Zero-point energy of ²⁴Mg⁶⁹Ga from local energies

The ²Π state of ²⁴Mg⁶⁹Ga, not rotating and with electron spin ignored, is modelled in cm⁻¹ on the whole line by

H = −3.79 d²/dx² + V, V = 1769y² + 390y³ + 90y⁴, y = 1 − e⁻ˣ < 1.

Here x = 2(r − 2.848) for a bond length r in Å, and the reduced mass 17.793 u gives the kinetic coefficient K = 3.79. V was fitted to CCSD(T)/def2-TZVPP energies from 2.54 to 3.60 Å (rms error 2 cm⁻¹ about its unrounded minimum) and made to keep a single well outside that range; the rounded numbers define H.

Enclose the lowest eigenvalue E₀, and test the spectroscopic formulas for ²⁴Mg⁶⁹Ga against it. All claims are about this model, not about experiment.

Bounds, including any figure marked "at least", are rounded outwards (lower ones down, upper ones up). Slacks and percentages come from the printed numbers.

Expanding, V = 1769(x² − 0.7795x³ + 0.3035x⁴ + …). Perturbation theory then gives levels Y₀₀ + ωₑ(v + ½) − ωₑxₑ(v + ½)², with ωₑ = 2√(3.79·1769) = 163.76214, ωₑxₑ = 2.59283 and Dunham's constant Y₀₀ = −0.07243.

A Morse curve D(y − η)² has levels (2v + 1)√(KD)(1 − η) − K(v + ½)². With D = 1357.9 and η = −0.0091, V minus that curve is about −0.1124 − 24.71y + 411.1y² + 390y³ + 90y⁴, which is at least −0.474 (lowest at y = 0.029). So

E₀ ≥ √(3.79·1357.9)·1.0091 − 3.79/4 − 0.474 ≥ 70.97.

For A = d/dx + W(y), H = K A†A + U with U = V − KW² + K(1 − y)dW/dy, so E₀ ≥ min U. A linear W repeats the Morse comparison. A term wy² in W would cancel the 390y³ at w ≈ 2.39, and keeps U bounded below for |w| < √(90/3.79) = 4.87. Take

W = −0.3896 + 21.556y + 2.373y²,
U ≈ 81.122 − 0.05141y − 3.045y² + 2.265y³ + 68.66y⁴.

U has minima 81.0879 at y = −0.158 and 81.0877 at y = 0.141, so E₀ ≥ 81.087. That removes 99% of the Morse bound's slack. It is still 0.075 under the best upper bound below, 81.1623171. In an uncertified grid solution the discarded K⟨A†A⟩ accounts for 0.00024 cm⁻¹, and the rest is the mean of U above the bound.

From above, take φ = exp(−21.26x − 21.6e⁻ˣ). Integrating by parts, 43.2⟨yⁿ⁺¹⟩ = (0.68 − n)⟨yⁿ⟩ + n⟨yⁿ⁻¹⟩, so ⟨y⟩ = 0.01574, ⟨y²⟩ = 0.0230316, ⟨y³⟩ = 2.50×10⁻⁵ and ⟨y⁴⟩ = 0.001598. The kinetic energy is 3.79·21.26/2, and

E₀ ≤ ⟨H⟩ ≈ 40.2877 + 40.7428 + 0.0097 + 0.1438, at most 81.185.

The local energy Hφ/φ ≈ 81.426 − 26.2y + 0.7376y² + 390y³ + 90y⁴ has variance σ² = 11.013. Also V ≥ 1380(y + 0.027)² − 4.3, which puts E₁ above 209.9. Temple's inequality, E₀ ≥ ⟨H⟩ − σ²/(E₁ − ⟨H⟩), then lowers ⟨H⟩ by 11.013/(209.9 − 81.185) ≈ 0.0856, to E₀ ≥ 81.098.

Now multiply φ by a polynomial F(y). Any positive ψ gives Barta's bound E₀ ≥ min Hψ/ψ, which is the factorization with W = −ψ′/ψ; a linear program chooses F for it. Temple's bound uses the F of lowest energy (Ritz's). Each slack is the distance below 81.1623171, relative to the anharmonic shift |E₀ − ωₑ/2| = 0.719.

degree ≤ | Barta | slack | Temple | slack | Ritz (upper) | time
0 | −3172.77 | 453000% | 81.098 | 8.9% | 81.185 | 200 ms
2 | −989.28 | 149000% | 81.108 | 7.6% | 81.183 | 400 ms
4 | 28.68 | 7300% | 81.16138 | 0.13% | 81.16248 | 600 ms
6 | 81.092 | 9.8% | 81.1623158 | 0.00018% | 81.1623173 | 600 ms
8 | 81.1563 | 0.84% | 81.1623166 | 7.0×10⁻⁵% | 81.1623171 | 1.3 s

Barta's certificate for degree ≤ 6 is F = 1 + 0.05108y + 0.0501y² − 0.7632y³ − 0.678y⁴ − 0.24y⁵ + 0.586y⁶. Its local energy dips to 608 at y = −2.892, 81.0938 at y = −0.366, 81.0935 at y = −0.064 and 81.0930 at y = 0.182, while φ has an rms width of 0.15 in y. Sturm's theorem shows that neither F nor (H − 81.092)(Fφ)/φ has a root with y ≤ 1.

Barta's bound passes Temple's for φ alone at degree 8. For ²⁴Mg⁶⁹Ga the best enclosure is 81.1623166 ≤ E₀ ≤ 81.1623171 cm⁻¹. Hence ωₑ/2 = 81.881 is too high by at least 0.71, ωₑ/2 − ωₑxₑ/4 = 81.2329 is too high by at least 0.070 and ωₑ/2 − ωₑxₑ/4 + Y₀₀ = 81.16043 is too low by at least 0.0018.

Gaps and ratios use the printed bounds unless stated. Intermediate decimals and uncertified values are each rounded from full precision. The final lower bound is the table's at degree 8, and the worked certificates are lower rungs.